Testing a trial state with one node for a sech-type well in three-dimensional hyperbolic space

(a) A particle in three-dimensional hyperbolic space of curvature −1 has H = −∇² + V with V = −12 sech²r − 6 sech⁴r (ħ²/2m = 1), where r is the distance from a fixed point. E₀ < E₁ < … are its levels among radial states. Here ∇²ψ = ψ″ + 2ψ′ coth r, with weight sinh²r. Put y = sech²r ∈ (0, 1], so that y′ = −2y tanh r, tanh²r = 1 − y and V = −12y − 6y². The state ψ = (y − 3/4)φ with φ = sech⁴r has as many nodes as the eigenfunction of E₁, and mean energy C. Prove or refute the claim E₁ ≤ C.
(b) As in (a), with V = −12 sech²r − 10 sech⁴r (which becomes −12y − 10y²) and ψ = (y − 4/5)φ.
(c) As in (a), with V = −12 sech²r − 16 sech⁴r (which becomes −12y − 16y²), ψ = (y − 4/5)φ and φ = sech⁵r.

Bounds are rounded outwards (lower ones down, upper ones up), and C is rounded towards E₁. Gaps and percentages come from the rounded numbers as printed.

(a) The variational principle covers the trial state only if it is orthogonal to the exact lowest state. Here ψ′/φ = (3 − 6y) tanh r. Averaging over the normalized φ², ⟨yⁿ⁺¹⟩/⟨yⁿ⟩ = 2(n + 3)/(2n + 9), so ⟨y⟩ = 2/3, ⟨y²⟩ = 16/33, ⟨y³⟩ = 160/429 and ⟨y⁴⟩ = 128/429. Then
  norm = ⟨9/16 − 3y/2 + y²⟩ = 9/16 − 1 + 16/33 = 25/528
  kinetic = ⟨9 − 45y + 72y² − 36y³⟩ = 9 − 30 + 384/11 − 1920/143 = 69/143
  potential = ⟨−27y/4 + 117y²/8 − 3y³ − 6y⁴⟩ = −9/2 + 78/11 − 160/143 − 256/143 = −7/22
so C = (69/143 − 7/22)/(25/528) = 1128/325 > 3.470.

The Pöschl–Teller potential V₀ = −456y/25 has levels eₙ = 1 − (14/5 − 2n)² for n < 7/5, and a continuum from 1. Since
  V − V₀ = 156y/25 − 6y² = y(156/25 − 6y) ≥ 0
min–max gives E₁ ≥ 9/25.

A second Ritz value is always an upper bound. Take φ = (sech r)^(3/2) and the orthogonal χ = (y − 1/4)φ. Matrix elements are taken as (g, Hh) = ∫(g′h′ + Vgh). Averaging over the normalized φ², ⟨yⁿ⁺¹⟩/⟨yⁿ⟩ = (2n + 1)/(2(n + 2)), so ⟨y⟩ = 1/4, ⟨y²⟩ = 1/8, ⟨y³⟩ = 5/64 and ⟨y⁴⟩ = 7/128. Then
  (φ, Hφ) = ⟨9/4 − 57y/4 − 6y²⟩ = 9/4 − 57/16 − 3/4 = −33/16
  (φ, Hχ) = ⟨−9/16 + 141y/16 − 63y²/4 − 6y³⟩ = −9/16 + 141/64 − 63/32 − 15/32 = −51/64
  (χ, Hχ) = ⟨9/64 − 225y/64 + 41y²/2 − 85y³/4 − 6y⁴⟩ = 9/64 − 225/256 + 41/16 − 425/256 − 21/64 = −21/128
  ‖χ‖² = ⟨1/16 − y/2 + y²⟩ = 1/16 − 1/8 + 1/8 = 1/16
The Ritz values solve (E + 33/16)(E + 21/8) = 2601/256, so E₀ ≤ −75/32 − √((9/32)² + 2601/256) < −5.543 and E₁ ≤ −75/32 + √((9/32)² + 2601/256) < 0.857. That is less than C, so the claim is true here.

So 0.360 ≤ E₁ ≤ 0.857, a gap of 7.7% of the spacing E₁ − E₀ (6.43). Numerically (uncertified) E₁ ≈ 0.8464. On the same scale the lower bound misses it by 7.6%, and the upper by 0.16%.

(b) Here ψ′/φ = (16/5 − 6y) tanh r. Averaging over the normalized φ², ⟨yⁿ⁺¹⟩/⟨yⁿ⟩ = 2(n + 3)/(2n + 9), so ⟨y⟩ = 2/3, ⟨y²⟩ = 16/33, ⟨y³⟩ = 160/429 and ⟨y⁴⟩ = 128/429. Then
  norm = ⟨16/25 − 8y/5 + y²⟩ = 16/25 − 16/15 + 16/33 = 16/275
  kinetic = ⟨256/25 − 1216y/25 + 372y²/5 − 36y³⟩ = 256/25 − 2432/75 + 1984/55 − 1920/143 = 448/975
  potential = ⟨−192y/25 + 64y²/5 + 4y³ − 10y⁴⟩ = −128/25 + 1024/165 + 640/429 − 1280/429 = −4352/10725
so C = (448/975 − 4352/10725)/(16/275) = 12/13 > 0.92.

The Pöschl–Teller potential V₀ = −357y/16 has levels eₙ = 1 − (13/4 − 2n)² for n < 13/8, and a continuum from 1. Since
  V − V₀ = 165y/16 − 10y² = y(165/16 − 10y) ≥ 0
min–max gives E₁ ≥ −9/16.

Take φ = sech²r and the orthogonal χ = (y − 2/5)φ. Averaging over the normalized φ², ⟨yⁿ⁺¹⟩/⟨yⁿ⟩ = 2(n + 1)/(2n + 5), so ⟨y⟩ = 2/5, ⟨y²⟩ = 8/35, ⟨y³⟩ = 16/105 and ⟨y⁴⟩ = 128/1155. Then
  (φ, Hφ) = ⟨4 − 16y − 10y²⟩ = 4 − 32/5 − 16/7 = −164/35
  (φ, Hχ) = ⟨−8/5 + 72y/5 − 16y² − 10y³⟩ = −8/5 + 144/25 − 128/35 − 32/21 = −536/525
  (χ, Hχ) = ⟨16/25 − 224y/25 + 152y²/5 − 20y³ − 10y⁴⟩ = 16/25 − 448/125 + 1216/175 − 64/21 − 256/231 = −208/1375
  ‖χ‖² = ⟨4/25 − 4y/5 + y²⟩ = 4/25 − 8/25 + 8/35 = 12/175
The Ritz values solve (E + 164/35)(E + 364/165) = 71824/4725, so E₀ ≤ −796/231 − √((1432/1155)² + 71824/4725) < −7.53 and E₁ ≤ −796/231 + √((1432/1155)² + 71824/4725) < 0.65. That is less than C, so the claim is true here.

So −0.57 ≤ E₁ ≤ 0.65, a gap of 15% of the spacing E₁ − E₀ (8.17). Numerically (uncertified) E₁ ≈ 0.591. On the same scale the lower bound misses it by 14%, and the upper by 0.72%.

(c) Here ψ′/φ = (4 − 7y) tanh r. Averaging over the normalized φ², ⟨yⁿ⁺¹⟩/⟨yⁿ⟩ = 2(n + 4)/(2n + 11), so ⟨y⟩ = 8/11, ⟨y²⟩ = 80/143, ⟨y³⟩ = 64/143 and ⟨y⁴⟩ = 896/2431. Then
  norm = ⟨16/25 − 8y/5 + y²⟩ = 16/25 − 64/55 + 80/143 = 128/3575
  kinetic = ⟨16 − 72y + 105y² − 49y³⟩ = 16 − 576/11 + 8400/143 − 3136/143 = 64/143
  potential = ⟨−192y/25 + 224y²/25 + 68y³/5 − 16y⁴⟩ = −1536/275 + 3584/715 + 4352/715 − 14336/2431 = −1792/4675
so C = (64/143 − 1792/4675)/(128/3575) = 61/34 > 1.79.

The Pöschl–Teller potential V₀ = −696y/25 has levels eₙ = 1 − (19/5 − 2n)² for n < 19/10, and a continuum from 1. Since
  V − V₀ + 1/6 = 1/6 + 396y/25 − 16y² = 16y(1 − y) + (1/6 − 4y/25) ≥ 0
min–max gives E₁ ≥ −56/25 − 1/6 = −361/150.

Take φ = sech²r and the orthogonal χ = (y − 2/5)φ. Averaging over the normalized φ², ⟨yⁿ⁺¹⟩/⟨yⁿ⟩ = 2(n + 1)/(2n + 5), so ⟨y⟩ = 2/5, ⟨y²⟩ = 8/35, ⟨y³⟩ = 16/105 and ⟨y⁴⟩ = 128/1155. Then
  (φ, Hφ) = ⟨4 − 16y − 16y²⟩ = 4 − 32/5 − 128/35 = −212/35
  (φ, Hχ) = ⟨−8/5 + 72y/5 − 68y²/5 − 16y³⟩ = −8/5 + 144/25 − 544/175 − 256/105 = −104/75
  (χ, Hχ) = ⟨16/25 − 224y/25 + 736y²/25 − 76y³/5 − 16y⁴⟩ = 16/25 − 448/125 + 5888/875 − 1216/525 − 2048/1155 = −2928/9625
  ‖χ‖² = ⟨4/25 − 4y/5 + y²⟩ = 4/25 − 8/25 + 8/35 = 12/175
The Ritz values solve (E + 212/35)(E + 244/55) = 18928/675, so E₀ ≤ −404/77 − √((312/385)² + 18928/675) < −10.60 and E₁ ≤ −404/77 + √((312/385)² + 18928/675) < 0.12. That is less than C, so the claim is true here.

So −2.41 ≤ E₁ ≤ 0.12, a gap of 23% of the spacing E₁ − E₀ (10.9). Numerically (uncertified) E₁ ≈ −0.022. On the same scale the lower bound misses it by 22%, and the upper by 1.3%.